Quantum free energy of an ion in a soft cubic cage at T = 1

With ħ and Boltzmann's constant 1, H = (p_x² + p_y² + p_z²)/2 + V on the whole of space, and V = −2x² − 2y² − 2z² + (1/2)(x² + y² + z²)² + (1/2)x⁴ + (1/2)y⁴ + (1/2)z⁴. Bound F = −T ln Z, where Z = tr e^(−H/T).

Bounds are rounded outwards (lower ones down, upper ones up), and the gaps between them come from the printed numbers, unless stated otherwise.

Expanded, V = x⁴ + x²y² + x²z² + y⁴ + y²z² + z⁴ − 2x² − 2y² − 2z².

Take a Gaussian state centred at 0 with covariances [3/7, 0, 0; 0, 3/7, 0; 0, 0, 3/7] in position and [4/3, 0, 0; 0, 4/3, 0; 0, 0, 4/3] in momentum. By Wick, ⟨x⁴⟩ = 27/49, ⟨x²y²⟩ = 9/49, ⟨x²z²⟩ = 9/49, ⟨y⁴⟩ = 27/49, ⟨y²z²⟩ = 9/49, ⟨z⁴⟩ = 27/49, ⟨x²⟩ = 3/7, ⟨y²⟩ = 3/7 and ⟨z²⟩ = 3/7, so ⟨H⟩ = 2 + 27/49 + 9/49 + 9/49 + 27/49 + 9/49 + 27/49 − 6/7 − 6/7 − 6/7 = 80/49. The covariances' product has eigenvalues (n + ½)² = 4/7, 4/7, 4/7, and those Bose occupations give the entropy S = Σ[(n + 1)ln(n + 1) − n ln n] ≈ 1.9050. Any state has ⟨H⟩ − TS ≥ F (Gibbs–Bogoliubov), so F ≤ −0.2723.

Oscillator states |n,m,l⟩ of frequencies 5/3, 5/3 and 5/3 have ⟨H⟩ = (27/50)n² + (9/25)nm + (9/25)nl + (27/50)m² + (9/25)ml + (27/50)l² + (8/15)n + (8/15)m + (8/15)l + 53/100, whose lowest values are 0.530, 1.603, 1.603, 1.603, 3.037, 3.037, 3.037. By Peierls's inequality their Boltzmann factors sum to at most Z, so all those with n, m, l ≤ 9 together give F ≤ −0.3668.

From below, V = (5/6)x² + (5/6)y² + (5/6)z² − 217/72 + P with P = (1/2)(x² + y² + z² − 13/6)² + (1/2)(x² − 2/3)² + (1/2)(y² − 2/3)² + (1/2)(z² − 2/3)² ≥ 0. Dropping P lowers every level, and leaves a harmonic well with floor −217/72 and ω² = 5/3, 5/3, 5/3. The floor plus Σ T ln(2 sinh(ω/2T)), about −3.0139 + 0.3239 + 0.3239 + 0.3239, gives F ≥ −2.0422.

Another split, picked for its gap in a larger basis, is V = 4x² + 4y² + 4z² − 27/2 + P with P = (1/2)(x² + y² + z² − 9/2)² + (1/2)(x² − 3/2)² + (1/2)(y² − 3/2)² + (1/2)(z² − 3/2)². Now keep P, and let Π project on the harmonic well's states of few quanta. The levels of ΠHΠ bound F from above. Replacing P by the smaller PΠ(ΠPΠ)⁻¹ΠP (Bazley–Fox) bounds it from below, and changes only finitely many harmonic levels, so the rest sum exactly. Gaps are relative to the estimated mean energy above V's minimum, Δ ≈ 2.87.
quanta | states | F ≥ | F ≤ | gap/Δ | time
1 | 4 | −5.584 | 0.796 | 222% | <0.01 s
2 | 10 | −3.482 | 0.045 | 123% | 0.01 s
3 | 20 | −1.700 | −0.345 | 47% | 0.02 s
4 | 35 | −0.826 | −0.530 | 10% | 0.03 s
6 | 84 | −0.622 | −0.607 | 0.52% | 0.08 s
8 | 165 | −0.6167 | −0.6139 | 0.098% | 0.2 s
11 | 364 | −0.61582 | −0.61568 | 0.0049% | 1 s
14 | 680 | −0.6157833 | −0.6157768 | 0.00023% | 4 s
With 84 states the first levels lie in [0.271, 0.274], [1.42, 1.45], [1.42, 1.45], [1.42, 1.45], [2.79, 2.81], [2.79, 2.81], [2.79, 2.81]. With the first split, 84 states would leave an unrounded gap of 5.2% of Δ. That split's harmonic bound beats the first row's lower bound.

These are the bounds on F over a range of temperatures, with each simple method's parameters chosen anew.
T | harmonic: F ≥ | 680 states | Gaussian: F ≤ | Peierls: F ≤
2 | −5.224 | [−3.282, −3.281] | −2.728 | −2.946
1 | −2.043 | [−0.616, −0.615] | −0.272 | −0.366
1/2 | −1.066 | [0.132, 0.133] | 0.347 | 0.333
1/4 | −0.840 | [0.264, 0.265] | 0.436 | 0.435